A renormalized lower bound for a spin-½ chain with XXZ, ZX and X terms

Each site n ∈ ℤ has a spin ½, with Pauli matrices Xₙ, Yₙ, Zₙ, and

H = Σₙ [XₙXₙ₊₁Zₙ₊₂ − ZₙXₙ₊₁ + 0.25 Xₙ].

Bound the ground-state energy per site, e, by consistent marginals that a matrix-product tensor compresses.

Bounds are rounded outwards (lower ones down, upper ones up). Gaps come from the printed numbers.

Take the matrix-product state with A(↑) = [[−4, 3], [−3, −2]] and A(↓) = [[7, 1], [−1, 0]]. On the entries 11, 12, 22 of a symmetric M, its transfer map M → ΣAMAᵀ is [[65, −10, 10], [5, −2, −6], [10, 12, 4]], with leading eigenvalue 66.14. Contracting with the left and right fixed points [[0.853, −0.050], [−0.050, 0.147]] and [[0.853, 0.050], [0.050, 0.147]] (shown rounded) gives ⟨XₙXₙ₊₁Zₙ₊₂⟩ = −0.43683, ⟨ZₙXₙ₊₁⟩ = 0.56240 and ⟨Xₙ⟩ = −0.73552, so e ≤ −1.1831. Bond dimension χ = 48 gives e ≤ −1.20449. The best product state found has −1.06450, which puts the correlation energy at about 0.13999. Gaps to −1.20449, in brackets below, are fractions of that.

Minimizing the energy over density matrices of a window whose left and right marginals agree gives e ≥ −1.469 on 3 sites (189%), −1.347 on 4 (102%), −1.225 on 5 (15%), −1.224 on 6 (14%) and −1.2081 on 7 (2.6%), the last in 2 s.

Beyond six sites, keep only ω = (1⊗W⊗1)ρ(1⊗W⊗1)ᵀ, of side 4χ², where W sends the inner spins to the product of their matrices: ↑↑ → [[7, −18], [18, −5]], ↑↓ → [[−31, −4], [−19, −3]], ↓↑ → [[−31, 19], [4, −3]], ↓↓ → [[48, 7], [−7, −1]], and so on. If R and L multiply in one more spin's matrix on the right and on the left, the next length's ω′ ⪰ 0 has tr_right ω′ = (1⊗R)ω(1⊗R)ᵀ and tr_left ω′ = (L⊗1)ω(L⊗1)ᵀ. The true state meets all these conditions whatever the tensor, so each entry below is a lower bound on e. A column ends when it stalls, closes the gap or grows costly.

sites | side of ρ | the tensor above | a χ = 3 tensor with energy −1.1999 | a χ = 4 tensor with energy −1.20351
8 | 256 | −1.2106 (4.4%), 0.2 s | −1.2078 (2.4%), 0.5 s | −1.2071 (1.9%), 3 s
12 | 4096 | −1.2106 (4.4%), 0.2 s | −1.2063 (1.3%), 1 s | −1.20528 (0.56%), 9 s
16 | 65536 | not run | −1.2061 (1.2%), 2 s | −1.20500 (0.36%), 17 s
24 | 2²⁴ | not run | −1.2061 (1.2%), 4 s | −1.20498 (0.35%), 35 s

Compression leaves a gap of 0.00049 at best in this table, 7.4 times smaller than the 0.00361 of seven full sites. A random χ = 2 tensor gives −1.223 (13%) on 12 sites. Altogether −1.20498 ≤ e ≤ −1.20449. The lower bound comes from the table's entry for 24 sites and χ = 4, and the upper from the state with χ = 48, by separate certificates that are not printed.

uncertified mean | optimum on 24 sites, χ = 4 | a trial state of large χ
XₙXₙ₊₁Zₙ₊₂ | −0.4662 | −0.4648
ZₙXₙ₊₁ | 0.5663 | 0.5660
Xₙ | −0.6897 | −0.6948